Proving Temple's hypothesis for ¹A₁, ³B₂ and ¹B₂ in BeHe₂⁶⁺ (isosceles triangle with apex angle 120°, R = 0.6 bohr)

Two electrons move in the continuum around fixed nuclei: He(1) and He(2) are each a distance R from Be, at an angle of 120°, where R = 0.6. In atomic units Ĥ = h₁ + h₂ + 1/r₁₂, with h = −∇²/2 − 2/r_He(1) − 4/r_Be − 2/r_He(2). Energies omit the nuclear repulsion, 2·8/0.6 + 4/1.0392 ≈ 30.516. The point group is C2v, with He(1) at (0, 0.52, −0.15), Be at (0, 0, 0.15) and He(2) at (0, −0.52, −0.15). In each of the sectors ¹A₁ (totally symmetric), ³B₂ (transforming like y) and ¹B₂, the levels are E₀ ≤ E₁ ≤ …, with each multiplet counted once. How much repulsion must a bound on E₁ keep for Temple's inequality to bound E₀?

Bounds are rounded outwards (lower ones and ρ down, upper ones up). Gaps and widths come from the printed numbers, and the gaps are rounded up.

For a normalized ψ of K symmetrized correlated Gaussians, λ = ⟨Ĥ⟩ is an upper bound and r = (Ĥ − λ)ψ is the residual. If λ < ρ ≤ E₁, then (Ĥ − E₀)(Ĥ − ρ) ≥ 0, which gives Temple's E₀ ≥ λ − ‖r‖²/(ρ − λ). Even with half its kinetic energy, h is certified to stay above −24. So with T the electrons' kinetic energy and any s > 0, Ĥ + c ≥ (T + s)/2 for c = 48 + s/2. Dividing the product by Ĥ + c discounts the residual's short wavelengths, and gives the weighted bound E₀ ≥ λ − μ(ρ + c)/(ρ − λ) for a certified μ ≥ 2⟨r|(T + s)⁻¹|r⟩. Both norms are rounded up far enough to cover the rounding of λ.

The states of h below −1.54 are counted by the eigenvalues above 1 of its Birman–Schwinger kernel. Expanding that in 1950 Sturmians, with a bound on the rest, shows that eigenvalue number 31 is at most 0.938, so there are only 30: 13×a₁ + 7×b₂ + 7×b₁ + 3×a₂. Gaussian orbitals |i⟩ approximate those, and 5×a₁ + 2×b₂ + a₂ + 2×b₁ more, marked °, allow for correlation. Bounds on their residuals prove h ≥ Σ eᵢ|i⟩⟨i| − 1.54(1 − P), where P projects on all 40. These are the main ones used below, with their radius about the centre of charge, their mean inverse distance from each kind of centre (which shows where they sit) and their e:

orbital | √⟨r²⟩ | ⟨1/r_He(1)⟩ | ⟨1/r_Be⟩ | e
1a₁ | 0.423 | 1.76 | 4.02 | −14.753
1b₂ | 0.756 | 1.99 | 1.59 | −8.166
2a₁ | 0.811 | 1.55 | 1.82 | −7.101
3a₁ | 1.1 | 1.01 | 1.42 | −5.440
2b₂ | 1.4 | 0.93 | 0.92 | −3.682
3b₂ | 1.8 | 0.81 | 0.76 | −3.444
6a₁ | 1.8 | 0.71 | 0.80 | −3.216
4b₂ | 2.4 | 0.54 | 0.53 | −2.068
5b₂ | 2.7 | 0.51 | 0.50 | −2.034
12a₁ | 3.3 | 0.42 | 0.46 | −1.850
8b₂° | 1.5 | 1.65 | 1.46 | −0.545
15a₁° | 1.7 | 1.12 | 1.65 | −0.454
18a₁° | 0.79 | 1.73 | 4.13 | 1.884

Without repulsion a configuration has its bare energy, the sum of its e. A state with an electron outside P is only known to lie above −14.753 − 1.54 = −16.293, a ceiling on every bound from these orbitals. Bazley's projection restores part of the repulsion: by Cauchy–Schwarz, 1/r₁₂ is at least the operator that is (Q r₁₂ Q)⁻¹ on a set Q of configurations and 0 elsewhere, so that replacement lowers every level. A bound is set either by an eigenvalue of the matrix inside Q or by something left outside. Q starts from the lowest two configurations. Each later step adds the lowest one outside if that holds the bound down, and otherwise the one that gains most at that step. The first few give a certificate: with their bare energies D on a diagonal and a rounded matrix M ≥ Q r₁₂ Q, completing squares in D + M⁻¹ − x leaves as many negative ones as there are eigenvalues below x. That is done with the exact M⁻¹ and shown rounded, without terms under 0.0005, and rounding M and x can leave it a little below the table's row for the same configurations. The conclusions use each table's last row, and not these short certificates. Each table also shows how far below λ the two bounds on E₀ fall with that ρ, rounded up.

¹A₁ has 18·19/2 (a₁⊗a₁) + 9·10/2 (b₂⊗b₂) + 9·10/2 (b₁⊗b₁) + 4·5/2 (a₂⊗a₂) = 271 configurations. With K = 256 (51 s), λ = −27.0747877, ‖r‖² = 0.946, s = 10, c = 53 and μ = 2.33×10⁻⁶.

added to Q | its bare energy | ρ set by | ρ | ρ − λ | Temple gap | weighted gap
nothing |  | 1a₁ 2a₁ | −21.854 | 5.2207877 | 0.182 | 0.0000140
(1a₁)² | −14.753 − 14.753 = −29.506 | 1a₁ 2a₁ | −21.854 | 5.2207877 | 0.182 | 0.0000140
1a₁ 2a₁ | −14.753 − 7.101 = −21.854 | Q's matrix | −20.565 | 6.5097877 | 0.146 | 0.0000117
1a₁ 6a₁ | −14.753 − 3.216 = −17.969 | Q's matrix | −20.527 | 6.5477877 | 0.145 | 0.0000116
1a₁ 18a₁° | −14.753 + 1.884 = −12.869 | Q's matrix | −20.502 | 6.5727877 | 0.144 | 0.0000116
1a₁ 15a₁° | −14.753 − 0.454 = −15.207 | Q's matrix | −20.481 | 6.5937877 | 0.144 | 0.0000115
1a₁ 12a₁ | −14.753 − 1.850 = −16.603 | Q's matrix | −20.455 | 6.6197877 | 0.143 | 0.0000115
all 271 |  | Q's matrix | −20.307 | 6.7677877 | 0.140 | 0.0000113

Dropping the repulsion already gives ρ > λ. For the first three, with x = −20.53:

rows of M | rows of M⁻¹, to four decimals | diagonal of D + M⁻¹ − x
0.528  −0.108  −0.026 | 1.9540  0.2787  0.0627 | −7.0220
−0.108  0.805  −0.212 | 0.2787  1.3229  0.1642 | −0.0011
−0.026  −0.212  1.752 | 0.0627  0.1642  0.5916 | 3.1526

The quadratic form is about −7.022(v₁ − 0.040v₂ − 0.009v₃)² + 3.153(v₃ + 0.053v₂)² + 0.0011v₂². Outside Q nothing is below 1a₁ 3a₁ at −20.193, so E₁ ≥ −20.53, against the table's −20.527.

³B₂ has 18·9 (a₁⊗b₂) + 9·4 (b₁⊗a₂) = 198 configurations. With K = 256 (50 s), λ = −21.6262016, ‖r‖² = 0.760, s = 10, c = 53 and μ = 6.87×10⁻⁶.

added to Q | its bare energy | ρ set by | ρ | ρ − λ | Temple gap | weighted gap
nothing |  | 1a₁ 2b₂ | −18.435 | 3.1912016 | 0.239 | 0.0000745
1a₁ 1b₂ | −14.753 − 8.166 = −22.919 | 1a₁ 2b₂ | −18.435 | 3.1912016 | 0.239 | 0.0000745
1a₁ 2b₂ | −14.753 − 3.682 = −18.435 | 1a₁ 3b₂ | −18.197 | 3.4292016 | 0.222 | 0.0000698
1a₁ 3b₂ | −14.753 − 3.444 = −18.197 | Q's matrix | −17.685 | 3.9412016 | 0.193 | 0.0000616
1a₁ 5b₂ | −14.753 − 2.034 = −16.787 | Q's matrix | −17.670 | 3.9562016 | 0.193 | 0.0000614
1a₁ 8b₂° | −14.753 − 0.545 = −15.298 | Q's matrix | −17.647 | 3.9792016 | 0.191 | 0.0000611
1a₁ 4b₂ | −14.753 − 2.068 = −16.821 | Q's matrix | −17.639 | 3.9872016 | 0.191 | 0.0000610
all 198 |  | Q's matrix | −17.617 | 4.0092016 | 0.190 | 0.0000607

Dropping the repulsion already gives ρ > λ. For the first three, with x = −17.686:

rows of M | rows of M⁻¹, to four decimals | diagonal of D + M⁻¹ − x
0.884  −0.004  −0.171 | 1.1534  0.0006  0.1147 | −4.0796
−0.004  1.330  0.033 | 0.0006  0.7522  −0.0144 | 0.0032
−0.171  0.033  1.720 | 0.1147  −0.0144  0.5931 | 0.0821

The quadratic form is about −4.080(v₁ − 0.028v₃)² + 0.0853(v₃ − 0.168v₂)² + 0.0008v₂². Outside Q nothing is below 1a₁ 4b₂ at −16.821, so E₁ ≥ −17.686, against the table's −17.685.

¹B₂ has 18·9 (a₁⊗b₂) + 9·4 (b₁⊗a₂) = 198 configurations. With K = 256 (49 s), λ = −21.2303025, ‖r‖² = 0.888, s = 10, c = 53 and μ = 8.51×10⁻⁶.

added to Q | its bare energy | ρ set by | ρ | ρ − λ | Temple gap | weighted gap
nothing |  | 1a₁ 2b₂ | −18.435 | 2.7953025 | 0.318 | 0.0001053
1a₁ 1b₂ | −14.753 − 8.166 = −22.919 | 1a₁ 2b₂ | −18.435 | 2.7953025 | 0.318 | 0.0001053
1a₁ 2b₂ | −14.753 − 3.682 = −18.435 | 1a₁ 3b₂ | −18.197 | 3.0333025 | 0.293 | 0.0000977
1a₁ 3b₂ | −14.753 − 3.444 = −18.197 | Q's matrix | −17.683 | 3.5473025 | 0.251 | 0.0000848
1a₁ 8b₂° | −14.753 − 0.545 = −15.298 | Q's matrix | −17.667 | 3.5633025 | 0.250 | 0.0000844
1a₁ 5b₂ | −14.753 − 2.034 = −16.787 | Q's matrix | −17.643 | 3.5873025 | 0.248 | 0.0000839
1a₁ 4b₂ | −14.753 − 2.068 = −16.821 | Q's matrix | −17.634 | 3.5963025 | 0.247 | 0.0000837
all 198 |  | Q's matrix | −17.606 | 3.6243025 | 0.246 | 0.0000832

Dropping the repulsion already gives ρ > λ. For the first three, with x = −17.683:

rows of M | rows of M⁻¹, to four decimals | diagonal of D + M⁻¹ − x
0.729  −0.007  −0.211 | 1.4228  0.0123  0.1759 | −3.8132
−0.007  1.324  −0.036 | 0.0123  0.7558  0.0174 | 0.0038
−0.211  −0.036  1.709 | 0.1759  0.0174  0.6072 | 0.0932

The quadratic form is about −3.813(v₁ − 0.003v₂ − 0.046v₃)² + 0.101(v₃ + 0.178v₂)² + 0.0007v₂². Outside Q nothing is below 1a₁ 4b₂ at −16.821, so E₁ ≥ −17.683.

Below, E₀ is enclosed by λ and the smallest gap. Separate Ritz calculations bound E₁ from above. The width of E₀'s enclosure is given relative to the ionization energy (the ion's ground energy, from a separate trial function, less this level's upper bound: −14.748 + 27.074 = 12.326 for ¹A₁, −14.748 + 21.626 = 6.878 for ³B₂, −14.748 + 21.230 = 6.482 for ¹B₂).

sector | leading configurations of E₀ → E₁ (uncertified) | E₀ | width | E₁ | E₁ − E₀
¹A₁ | (1a₁)² (98%) → 1a₁ 2a₁ (97%) | [−27.0747990, −27.0747877] | 0.000092% | [−20.307, −20.197] | [6.767, 6.878]
³B₂ | 1a₁ 1b₂ (over 99%) → 1a₁ 2b₂ (91%) | [−21.6262623, −21.6262016] | 0.00088% | [−17.617, −17.587] | [4.009, 4.040]
¹B₂ | 1a₁ 1b₂ (98%) → 1a₁ 2b₂ (92%) | [−21.2303857, −21.2303025] | 0.0013% | [−17.606, −17.571] | [3.624, 3.660]

The second Ritz value of ψ's Gaussians, −20.169 in ¹A₁, −17.477 in ³B₂ and −17.428 in ¹B₂, is above E₁ and would be a false ρ. The lowest triplet is ³B₂, as the same methods give ³A₁ ≥ −20.633, ³B₁ ≥ −19.734 and ³A₂ ≥ −17.511.